A sum of squares for free fermions on the complete bipartite graph of 2 + 3 sites

The c are fermion operators, and n = c†c. There are N particles. Enclose the lowest eigenvalue E₀ of
  (a) H = −2n₁ − 2n₂ − (c†₁c₃ + c†₁c₄ + c†₁c₅ + c†₂c₃ + c†₂c₄ + c†₂c₅ + h.c.); N = 2
  (b) H = n₁ + n₂ − (2c†₁c₃ + c†₁c₄ + 2c†₁c₅ + 3c†₂c₃ + 2c†₂c₄ + 3c†₂c₅ + h.c.); N = 3

Bounds are rounded outwards (lower ones down, upper ones up). Unless stated otherwise, percentages come from the rounded numbers as printed.

(a) The aim is to write the energy as a constant plus squares A†A, whose means cannot be negative. H is unchanged by complex conjugation and the site permutations (3 4 5), (1 2) and (3 4). Average the ground state over the group that these generate, and write ≃ between operators that then have equal means. Then H ≃ −4n₁ − 12c†₁c₃. Take
  A₁ = 3c₁ + 3c₂ − 11c₃ − c₅
    A₁†A₁ = 9n₁ + 9n₂ + 121n₃ + n₅ + (9c†₁c₂ − 33c†₁c₃ − 3c†₁c₅ − 33c†₂c₃ − 3c†₂c₅ + 11c†₃c₅ + h.c.) ≃ 18n₁ + 122n₃ + 18c†₁c₂ − 144c†₁c₃ + 22c†₃c₄
  A₂ = 3c†₁ + 3c†₂ + 2c†₃ + 3c†₄ + c†₅
    A₂†A₂ = 32 − 9n₁ − 9n₂ − 4n₃ − 9n₄ − n₅ − (9c†₁c₂ + 6c†₁c₃ + 9c†₁c₄ + 3c†₁c₅ + 6c†₂c₃ + 9c†₂c₄ + 3c†₂c₅ + 6c†₃c₄ + 2c†₃c₅ + 3c†₄c₅ + h.c.) ≃ 32 − 18n₁ − 14n₃ − 18c†₁c₂ − 72c†₁c₃ − 22c†₃c₄
  (Σn − 2) ≃ −2 + 2n₁ + 3n₃, whose mean is 0
Let W = A₁†A₁ + A₂†A₂ − 36(Σn − 2), and compare it with the energy term by term:
operator | coefficient in W | in 18H
c†₁c₃ | −144 − 72 = −216 | −216
n₁ | 18 − 18 − 36·2 = −72 | −72
c†₁c₂ | 18 − 18 = 0 | 0
n₃ | 122 − 14 − 36·3 = 0 | 0
c†₃c₄ | 22 − 22 = 0 | 0
1 | 32 − 36·(−2) = 104 | 0
So 18H ≃ W − 104. As ⟨W⟩ ≥ 0, E₀ ≥ −52/9 ≥ −5.7778.

For an upper bound, take the state (unnormalized; a ket lists its sites' occupations, and its own creation operators stand in the order of those sites):
  4|11000⟩ + |10100⟩ + |10010⟩ + |10001⟩ − |01100⟩ − |01010⟩ − |01001⟩ on sites 1, 2, 3, 4 and 5, with ⟨c†₁c₃⟩ = ⟨c†₁c₄⟩ = ⟨c†₁c₅⟩ = ⟨c†₂c₃⟩ = ⟨c†₂c₄⟩ = ⟨c†₂c₅⟩ = 2/11, ⟨n₁⟩ = ⟨n₂⟩ = 19/22
This gives −12·(2/11) = −24/11 from the hopping and −4·(19/22) = −38/11 from the site terms. So ⟨H⟩ = −62/11 ≤ −5.6363.

Hence −5.7778 ≤ E₀ ≤ −5.6363, a gap of 6.5% of the energy that the trial state gains by hopping (2.182). Numerically (uncertified) E₀ ≈ −5.6458, so the lower bound has 93% of the slack. Of the unrounded lower bound's slack in the ground state, in shares rounded to add up, the squares in turn hold 5%, 95%.

(b) H is unchanged by complex conjugation and the site permutation (3 5). Average the ground state over the group that these generate, and write ≃ between operators that then have equal means. Then H ≃ n₁ + n₂ − 8c†₁c₃ − 2c†₁c₄ − 12c†₂c₃ − 4c†₂c₄. Take
  A₁ = 8c₁ + 12c₂ − 8c₃ − 5c₄ − 8c₅
    A₁†A₁ = 64n₁ + 144n₂ + 64n₃ + 25n₄ + 64n₅ + (96c†₁c₂ − 64c†₁c₃ − 40c†₁c₄ − 64c†₁c₅ − 96c†₂c₃ − 60c†₂c₄ − 96c†₂c₅ + 40c†₃c₄ + 64c†₃c₅ + 40c†₄c₅ + h.c.) ≃ 64n₁ + 144n₂ + 128n₃ + 25n₄ + 192c†₁c₂ − 256c†₁c₃ − 80c†₁c₄ − 384c†₂c₃ − 120c†₂c₄ + 160c†₃c₄ + 128c†₃c₅
  A₂ = 4c†₂ + 9c†₄
    A₂†A₂ = 97 − 16n₂ − 81n₄ − (36c†₂c₄ + h.c.) ≃ 97 − 16n₂ − 81n₄ − 72c†₂c₄
  A₃ = 2c†₁ + 3c†₂ + 4c†₃ + c†₄ + c†₅
    A₃†A₃ = 31 − 4n₁ − 9n₂ − 16n₃ − n₄ − n₅ − (6c†₁c₂ + 8c†₁c₃ + 2c†₁c₄ + 2c†₁c₅ + 12c†₂c₃ + 3c†₂c₄ + 3c†₂c₅ + 4c†₃c₄ + 4c†₃c₅ + c†₄c₅ + h.c.) ≃ 31 − 4n₁ − 9n₂ − 17n₃ − n₄ − 12c†₁c₂ − 20c†₁c₃ − 4c†₁c₄ − 30c†₂c₃ − 6c†₂c₄ − 10c†₃c₄ − 8c†₃c₅
  (Σn − 3) ≃ −3 + n₁ + n₂ + 2n₃ + n₄, whose mean is 0
Let W = A₁†A₁ + A₂†A₂ + 16A₃†A₃ + 72(Σn − 3):
operator | in W | in 72H
c†₁c₃ | −256 + 16·(−20) = −576 | −576
c†₁c₄ | −80 + 16·(−4) = −144 | −144
c†₂c₃ | −384 + 16·(−30) = −864 | −864
c†₂c₄ | −120 − 72 + 16·(−6) = −288 | −288
n₁ | 64 + 16·(−4) + 72 = 72 | 72
n₂ | 144 − 16 + 16·(−9) + 72 = 56 | 72
c†₁c₂ | 192 + 16·(−12) = 0 | 0
n₃ | 128 + 16·(−17) + 72·2 = 0 | 0
c†₃c₄ | 160 + 16·(−10) = 0 | 0
c†₃c₅ | 128 + 16·(−8) = 0 | 0
n₄ | 25 − 81 + 16·(−1) + 72 = 0 | 0
1 | 97 + 16·31 + 72·(−3) = 377 | 0
So 72H ≃ W − 377 + 16n₂. As ⟨W⟩ ≥ 0 and products of n's have means in [0, 1] and the other terms in [−½, ½], E₀ ≥ −377/72 ≥ −5.2362.

For an upper bound, take the state:
  |11100⟩ − |11001⟩ − 3|10110⟩ − 3|10011⟩ − 3|01110⟩ + 3|01101⟩ − 3|01011⟩ − 7|00111⟩ on sites 1, 2, 3, 4 and 5, with ⟨c†₁c₃⟩ = ⟨c†₁c₅⟩ = 1/4, ⟨c†₁c₄⟩ = −1/16, ⟨c†₂c₃⟩ = ⟨c†₂c₅⟩ = 7/32, ⟨c†₂c₄⟩ = 9/32, ⟨n₁⟩ = 5/24, ⟨n₂⟩ = 29/96
This gives −8·(1/4) − 2·(−1/16) − 12·(7/32) − 4·(9/32) = −45/8 from the hopping and 5/24 + 29/96 = 49/96 from the site terms. So ⟨H⟩ = −491/96 ≤ −5.1145.

Hence −5.2362 ≤ E₀ ≤ −5.1145, a gap of 2.2% of the energy that the trial state gains by hopping (5.625). Numerically E₀ ≈ −5.1453, so the lower bound has 75% of the slack. The squares hold 6%, under 1%, 11%, and the leftover terms 83%.